The lowest level of charges 6 and −1 in a plane at R = 0.053, by local energies

In atomic units and in the 2D continuum, one electron has h = −∇²/2 − 6/r₁ + 1/r₂, with the two centres fixed 0.053 apart. Bound its lowest energy E.

Final and intermediate bounds are rounded outwards (lower ones down, upper ones up), with their coefficients and those of P rounded in the safe direction. Gaps come from the printed bounds.

1. One centre. Dropping 1/r₂ leaves an atom, whose lowest level here has n = 1/2: E ≥ −6²/(1/2) = −72.

2. Separation. Put ξ = (r₁ + r₂)/0.053, η = (r₂ − r₁)/0.053, x = (1 − η)/2 and ψ = (ξ + c)^σ·e^(βη − pξ)P(x), with σ = 0.265/(2p) − 1/2. Then hψ/ψ + 2p²/0.053² = (GP/P − f)/(2r₁r₂), where y = 1/(ξ + c),
f = σ[2pc + σ − 2(p(c² − 1) + c(σ − 1/2))y + (σ − 1)(c² − 1)y²] and GP = x(1 − x)(4(p² − β²)P + 4βP′ − P″) + (1 − 2x)((β − 0.371)P − (1/2)P′).
By Barta's inequality, P > 0 and GP ≥ P·max f prove that h is at least −2p²/R², with R the distance between the centres. P comes from the power series, and a polynomial is nonnegative on [0, 1] if its coefficients' running sums are.
At p = 0.297, σ = 0.265/0.594 − 1/2 ≈ −0.053872, and c = 1.7 gives f ≤ −0.0514 − 0.0409y + 0.1074y² ≤ −0.0514 for 0 < y ≤ 1/2.7.
With β = 0.325, P = 1 has GP + 0.0514P = 0.0054 + 0.022336x + 0.069664x², with running sums 0.0054, 0.027736, 0.0974.
So E ≥ −2·0.297²/0.053² ≥ −62.805.
At p = 0.287, σ = 0.265/0.574 − 1/2 ≈ −0.038328, and c = 1.7 gives f ≤ −0.0359 − 0.0285y + 0.0753y² ≤ −0.0359 for 0 < y ≤ 1/2.7.
With β = 0.225, P = 1 − 0.221x has GP + 0.0359P = 0.0004 + 0.0234081x − 0.020669696x² + 0.028061696x³, with running sums 0.0004, 0.0238081, 0.003138404, 0.0312001.
So E ≥ −2·0.287²/0.053² ≥ −58.647.
At p = 0.282, σ = 0.265/0.564 − 1/2 ≈ −0.030142, and c = 1.71 gives f ≤ −0.02816 − 0.02194y + 0.05975y² ≤ −0.02812 for 0 < y ≤ 1/2.71.
With β = 0.15, P = 1 − 0.386x + 0.042x² − 0.006x³ has GP + 0.02812P = 0.00012 + 0.00094768x + 0.000145984x² + 0.002146368x³ − 0.002800608x⁴ + 0.001368576x⁵, with running sums 0.00012, 0.00106768, 0.001213664, 0.003360032, 0.000559424, 0.001928.
So E ≥ −2·0.282²/0.053² ≥ −56.621.

3. The reverse inequality. If GP ≤ fP everywhere, ψ is a trial state with energy at most −2p²/0.053². With c = 1.71, p = 0.2805 gives f ≥ −0.025742 − 0.020034y + 0.054630y² ≥ −0.02758.
With β = 0.25, P = 1 − 0.1868x − 0.0164x² − 0.0043x³ − 0.0008x⁴ has GP + 0.02758P = −0.00002 − 0.000228144x + 0.0001656052x² − 0.0001386356x³ − 0.0032827399x⁴ + 0.0032329235x⁵ + 0.0000517768x⁶, with running sums −0.00002, −0.000248144, −0.0000825388, −0.0002211744, −0.0035039143, −0.0002709908, −0.000219214.
So E ≤ −2·0.2805²/0.053² ≤ −56.020.

Result: −56.621 ≤ E ≤ −56.020. Relative to the trial state's total binding, 56.020, the gaps are 28.5% (one centre), 12.1% (P of degree 0), 4.7% (P of degree 1) and 1.1% (P of degree 3). Numerical separation gives −56.278 (uncertified), 0.343 above the lower bound and 0.258 below the upper. At p = 0.282, the best functions of ξ and η would have max f ≈ −0.028994 and min GP/P ≈ −0.027342 (uncertified), where the proof has −0.02812 for both.
With the centres' own energy −6/0.053, the total lies between −169.829 and −169.227, at least 97.227 below the separated limit −72.

Second case. One electron has h = −∇²/2 − 6/r₁ + 1/r₂, with the two centres fixed 0.11 apart.

1. One centre. As in the last case.

2. Separation. Put ξ = (r₁ + r₂)/0.11, η = (r₂ − r₁)/0.11, x = (1 − η)/2 and ψ = (ξ + c)^σ·e^(βη − pξ)P(x), with σ = 0.55/(2p) − 1/2. Then hψ/ψ + 2p²/0.11² = (GP/P − f)/(2r₁r₂), where y = 1/(ξ + c),
f = σ[2pc + σ − 2(p(c² − 1) + c(σ − 1/2))y + (σ − 1)(c² − 1)y²] and GP = x(1 − x)(4(p² − β²)P + 4βP′ − P″) + (1 − 2x)((β − 0.77)P − (1/2)P′).
At p = 0.63, σ = 0.55/1.26 − 1/2 ≈ −0.063492, and c = 1.4 gives f ≤ −0.1079 − 0.0233y + 0.0649y² ≤ −0.1063 for 0 < y ≤ 1/2.4.
With β = 0.6, P = 1 − 0.13x has GP + 0.1063P = 0.0013 + 0.053881x + 0.101012x² + 0.019188x³, with running sums 0.0013, 0.055181, 0.156193, 0.175381.
So E ≥ −2·0.63²/0.11² = −7938/121 ≥ −65.604.
At p = 0.6157, σ = 0.55/1.2314 − 1/2 ≈ −0.053354, and c = 1.384 gives f ≤ −0.08808 − 0.02157y + 0.05145y² ≤ −0.08807 for 0 < y ≤ 1/2.384.
With β = 0.4, P = 1 − 0.5639x + 0.103x² − 0.0231x³ has GP + 0.08807P = 0.00002 + 0.000186287x + 0.000247763156x² + 0.018787703724x³ − 0.016721225556x⁴ + 0.020243591676x⁵, with running sums 0.00002, 0.000206287, 0.000454050156, 0.01924175388, 0.002520528324, 0.02276412.
So E ≥ −2·0.6157²/0.11² ≥ −62.659.
At p = 0.6145, σ = 0.55/1.229 − 1/2 ≈ −0.052482, and c = 1.384 gives f ≤ −0.08651 − 0.02121y + 0.05057y² ≤ −0.08650 for 0 < y ≤ 1/2.384.
With β = 0.3, P = 1 − 0.767x + 0.2323x² − 0.0581x³ + 0.0072x⁴ − 0.0015x⁵ has GP + 0.08650P = 0.0002855x − 0.000026297x² − 0.0001009587x³ + 0.0012067336x⁴ + 0.0014070473x⁵ − 0.0024188367x⁶ + 0.0017256615x⁷, with running sums 0, 0.0002855, 0.000259203, 0.0001582443, 0.0013649779, 0.0027720252, 0.0003531885, 0.00207885.
So E ≥ −2·0.6145²/0.11² ≥ −62.415.

3. The reverse inequality. If GP ≤ fP everywhere, ψ is a trial state with energy at most −2p²/0.11². With c = 1.384, p = 0.6131 gives f ≥ −0.084683 − 0.020786y + 0.049533y² ≥ −0.08687.
With β = 0.5, P = 1 − 0.36626x + 0.00396x² − 0.01631x³ − 0.00492x⁴ − 0.0017x⁵ − 0.00051x⁶ has GP + 0.08687P = −0.0000203662x + 0.0000167208856x² − 0.0000543822832x³ − 0.0000836921388x⁴ + 0.0000801427516x⁵ − 0.0066831197632x⁶ + 0.0064438440636x⁷ + 0.0002568188844x⁸, with running sums 0, −0.0000203662, −0.0000036453144, −0.0000580275976, −0.0001417197364, −0.0000615769848, −0.006744696748, −0.0003008526844, −0.0000440338.
So E ≤ −2·0.6131²/0.11² ≤ −62.130.

Result: −62.415 ≤ E ≤ −62.130. Relative to the trial state's total binding, 62.130, the gaps are 15.9% (one centre), 5.6% (P of degree 1), 0.85% (P of degree 3) and 0.46% (P of degree 5). Numerical separation gives −62.302 (uncertified). At p = 0.6145, the best functions of ξ and η would have max f ≈ −0.087232 and min GP/P ≈ −0.086220 (uncertified), where the proof has −0.08650 for both.
With the centres' own energy −6/0.11, the total lies between −116.961 and −116.675, at least 44.675 below the separated limit −72.